Building the Kantorovich potential of three electrons on 9 sites of a simple cubic lattice

A finite lattice model has three electrons, at most one per site. The sites are A (0,2,0), B (0,1,1), C (0,2,1), D (1,2,1), E (0,2,2), F (0,3,2), G (0,0,3), H (0,1,3), J (0,2,3). The Coulomb pair energy 60/r is rounded to w = 60, 42, 35, 30, 27, 24, 21, 20, 19, 17 at squared distances r² = 1, 2, 3, 4, 5, 6, 8, 9, 10, 13. The mean occupations are ρ = A 0.4, B 0.6, C 0.2, D 0.3, E 0.1, F 0.4, G 0.5, H 0.3, J 0.2. A plan is a mixture of configurations (lists of occupied sites) with these means, and V is the least mean repulsion of any plan. No quantum state with these occupations has less.

The pair energies are
   B  C  D  E  F  G  H  J
A 42 60 42 30 27 17 19 20
B    60 42 42 27 27 30 27
C       60 60 42 21 27 30
D          42 35 20 24 27
E             60 27 42 60
F                19 27 42
G                   60 30
H                      60

Given any potential u on the sites, call a configuration's repulsion minus its sum of u its net energy. If c is the lowest of the 84 net energies, averaging gives V ≥ c + Σ u_i ρ_i. Start from the Hartree potential Σ_{j≠i} w_ij ρ_j, rounded: u = A 82, B 84, C 125, D 95, E 124, F 78, G 68, H 95, J 94. The lowest is CEH, with c = 129 − 125 − 124 − 95 = −215, so V ≥ −215 + 261.6 = 46.6.

If every lowest configuration has at most k electrons in a set S, but ρ(S) > k, raising u on S by δ gains δ(ρ(S) − k), until a fuller configuration ties. Each step scans many sets for an S with a large gain. It lists the configurations that are lowest, then one that ties with them soonest and its present net energy.
1. S = B has ρ = 0.6 but gets none from CEH. BEH has 1 there, at 114 − 84 − 124 − 95 = −189, so δ = 26. Now u = (82, 110, 125, 95, 124, 78, 68, 95, 94), c = −215, V ≥ 62.2.
2. S = ABDFG has ρ = 2.2 but gets at most 1 from BEH, CEH. BEG has 2 there, at 96 − 110 − 124 − 68 = −206, so δ = 9. Now u = (91, 119, 125, 104, 124, 87, 77, 95, 94), c = −224, V ≥ 73.
3. S = ACDFG has ρ = 1.8 but gets at most 1 from BEG, BEH. AEG has 2 there, at 74 − 91 − 124 − 77 = −218, so δ = 6. Now u = (97, 119, 131, 110, 124, 93, 83, 95, 94), c = −230, V ≥ 77.8.
4. S = ABFGHJ has ρ = 2.4 but gets at most 2 from AEG, BEG, CEG. BFH has 3 there, at 84 − 119 − 93 − 95 = −223, so δ = 7. Now u = (104, 126, 131, 110, 124, 100, 90, 102, 101), c = −244, V ≥ 80.6.
5. S = ACDF has ρ = 1.3 but gets at most 1 from AEG, BEG, BFH. CFG has 2 there, at 82 − 131 − 100 − 90 = −239, so δ = 5. Now u = (109, 126, 136, 115, 124, 105, 90, 102, 101), c = −249, V ≥ 82.1.
6. S = ABCD has ρ = 1.5 but gets 1 from AEG, BFH, CFG. ABJ has 2 there, at 89 − 109 − 126 − 101 = −247, so δ = 2. Now u = (111, 128, 138, 117, 124, 105, 90, 102, 101), c = −251, V ≥ 83.1.
7. S = ADFGHJ has ρ = 2.1 but gets at most 2 from ABJ, AEG, BCH, BDH, BFH, CFG. ADH has 3 there, at 85 − 111 − 117 − 102 = −245, so δ = 6. Now u = (117, 128, 138, 123, 124, 111, 96, 108, 107), c = −263, V ≥ 83.7.
8. S = ABDFG has ρ = 2.2 but gets 2 from ABJ, ADH, AEG, AFH, BDH, BFH, CFG. BFG has 3 there, at 73 − 128 − 111 − 96 = −262, so δ = 1. Now u = (118, 129, 138, 124, 124, 112, 97, 108, 107), c = −265, V ≥ 83.9.

The lowest configurations can now be mixed into ρ, and such a plan attains the bound:
probability | configuration | repulsion | sum of u
0.2 | ABJ | 42 + 20 + 27 = 89 | 354
0.2 | BDH | 42 + 30 + 24 = 96 | 361
0.2 | BFG | 27 + 27 + 19 = 73 | 338
0.2 | CFG | 42 + 21 + 19 = 82 | 347
0.1 | ADH | 42 + 19 + 24 = 85 | 350
0.1 | AEG | 30 + 17 + 27 = 74 | 339
Hence V = 0.2·89 + 0.2·96 + 0.2·73 + 0.2·82 + 0.1·85 + 0.1·74 = 83.9, which is 46.85 below the mean field, Σ_{i<j} w_ij ρ_i ρ_j = 130.75. Relative to that 46.85, the gap was 80% initially, 23% after step 2, 7.0% after step 4, 1.7% after step 6 and 0.43% after step 7.

An error in the potential leaves the bound valid, at this price:
change | a lowest configuration | change in c | change in Σ u_i ρ_i | loss
u_B + 5 | ABJ | −5 | 3 | 2
u_B − 5 | ADH | 0 | −3 | 3
u_A + 5 | ABJ | −5 | 2 | 3
u_A − 5 | BDH | 0 | −2 | 2
u_D + 5 | ADH | −5 | 1.5 | 3.5
u_D − 5 | ABJ | 0 | −1.5 | 1.5
u_C + 5 | CFG | −5 | 1 | 4
u_C − 5 | ABJ | 0 | −1 | 1